The magnetization curve of a spin-1 Heisenberg strip with two sites and one square per cell

Each cell n ∈ ℤ has spins aₙ and bₙ of length 1 (ħ = 1), and

H = H₀ − h Sᶻ_total, with H₀ = Σₙ [aₙ·bₙ + bₙ·aₙ₊₂ + aₙ·aₙ₊₁].

Bound M, the ground state's Sᶻ per cell, for h ≥ 0.

Bounds on energies, M and h are rounded outwards (lower ones down, upper ones up). Widths come from the printed bounds.

Let e(h) be the ground-state energy per cell. At h = 4.8, the translates of

K = 0.75 a₁·b₁ + 0.25 a₂·b₂ + b₁·a₃ + 0.5 a₁·a₂ + 0.5 a₂·a₃ − 1.5 aᶻ₁ − 1.55 aᶻ₂ − 1.75 aᶻ₃ − 4.5 bᶻ₁ − 0.3 bᶻ₂

add up to H. The lowest sectors of K begin at −7.215 for total Sᶻ = 1 (45 states), −7.421 for 2 (30), −7.5245 for 3 (15) and −7.325 for 4 (5). So e(4.8) ≥ −7.525.

Below, L ≤ e comes in the same way from clusters of up to seven spins, with optimized weights. These are separate certificates, which are not printed, and L(4.8) = −7.39 improves on the bound from K. A matrix-product state with ⟨H₀⟩ ≤ ε and magnetization m (both rounded safely) gives e ≤ U = ε − hm, rounded up. Reversing all spins shows that M ≥ 0 for h > 0. A ground state at h is a trial state at h′, so (h′ − h)M ≤ U(h) − L(h′), and the best h′ on each side gives the last column. A cluster certificate proves M = 2 for h > 6.829.

h | ε | m | U | L | proved M
0 | −3.6443 | 0 | −3.6443 | −3.814 | within ±0.38
0.6 | −3.5752 | 0.2206 | −3.7075 | −3.885 | 0 to 0.60
1.2 | −3.3786 | 0.441 | −3.9078 | −4.091 | 0.07 to 0.77
1.8 | −3.0983 | 0.6288 | −4.2301 | −4.418 | 0.28 to 0.94
2.4 | −2.7484 | 0.7957 | −4.658 | −4.823 | 0.47 to 1.06
3 | −2.3284 | 0.9514 | −5.1826 | −5.348 | 0.63 to 1.22
3.6 | −1.8343 | 1.1012 | −5.7986 | −5.926 | 0.81 to 1.33
4.2 | −1.2596 | 1.2486 | −6.5037 | −6.635 | 0.96 to 1.48
4.8 | −0.5959 | 1.3961 | −7.2971 | −7.39 | 1.14 to 1.60
5.4 | 0.1686 | 1.5459 | −8.1792 | −8.272 | 1.31 to 1.73
6 | 1.0381 | 1.6985 | −9.1529 | −9.216 | 1.46 to 1.85
6.6 | 2.0881 | 1.8648 | −10.2195 | −10.26 | 1.67 to 1.97
7.2 | 3 | 2 | −11.4 | −11.4 | 2

The trial magnetization rises at every step of this grid until it saturates.

At h = 3.6, the rows 2.4 and 4.8 give (−4.823 + 5.7986)/1.2 ≤ M ≤ (−5.7986 + 7.39)/1.2. That interval depends on the cluster (a run of sites in the order a₁, b₁, a₂, …) as follows. The row a₁…a₃ beats the −7.525 of K on the same cluster, because K has simple weights in place of the optimal ones.

best of up to three clusters of each length, by the sum of both L | L(2.4) | L(4.8) | M(3.6) | width, as a part of saturation | time
b₁…a₃ | −5.337 | −7.615 | 0.38 to 1.52 | 57% | 0.03 s
a₁…a₃ | −5.002 | −7.514 | 0.66 to 1.43 | 39% | 0.1 s
b₁…a₄ | −4.882 | −7.485 | 0.76 to 1.41 | 33% | 0.2 s
first table (up to 7 spins) | −4.823 | −7.39 | 0.81 to 1.33 | 26% | 0.7 s

The rounded table can't prove an exactly flat plateau, but it limits how wide one can be. A state of magnetization M has ⟨H₀⟩ ≥ L + hM for every row of the first table. To be a ground state it must lie at or below every trial energy, which is possible only between the fields listed here for chosen values of M.

M | ⟨H₀⟩ ≥ | lowest h | highest h
0 | −3.814 | 0 | (−3.3786 + 3.814)/0.441 ≤ 0.99
1 | −2.326 | (−2.326 + 3.0983)/(1 − 0.6288) ≥ 2.08 | (−1.2596 + 2.326)/(1.2486 − 1) ≤ 4.29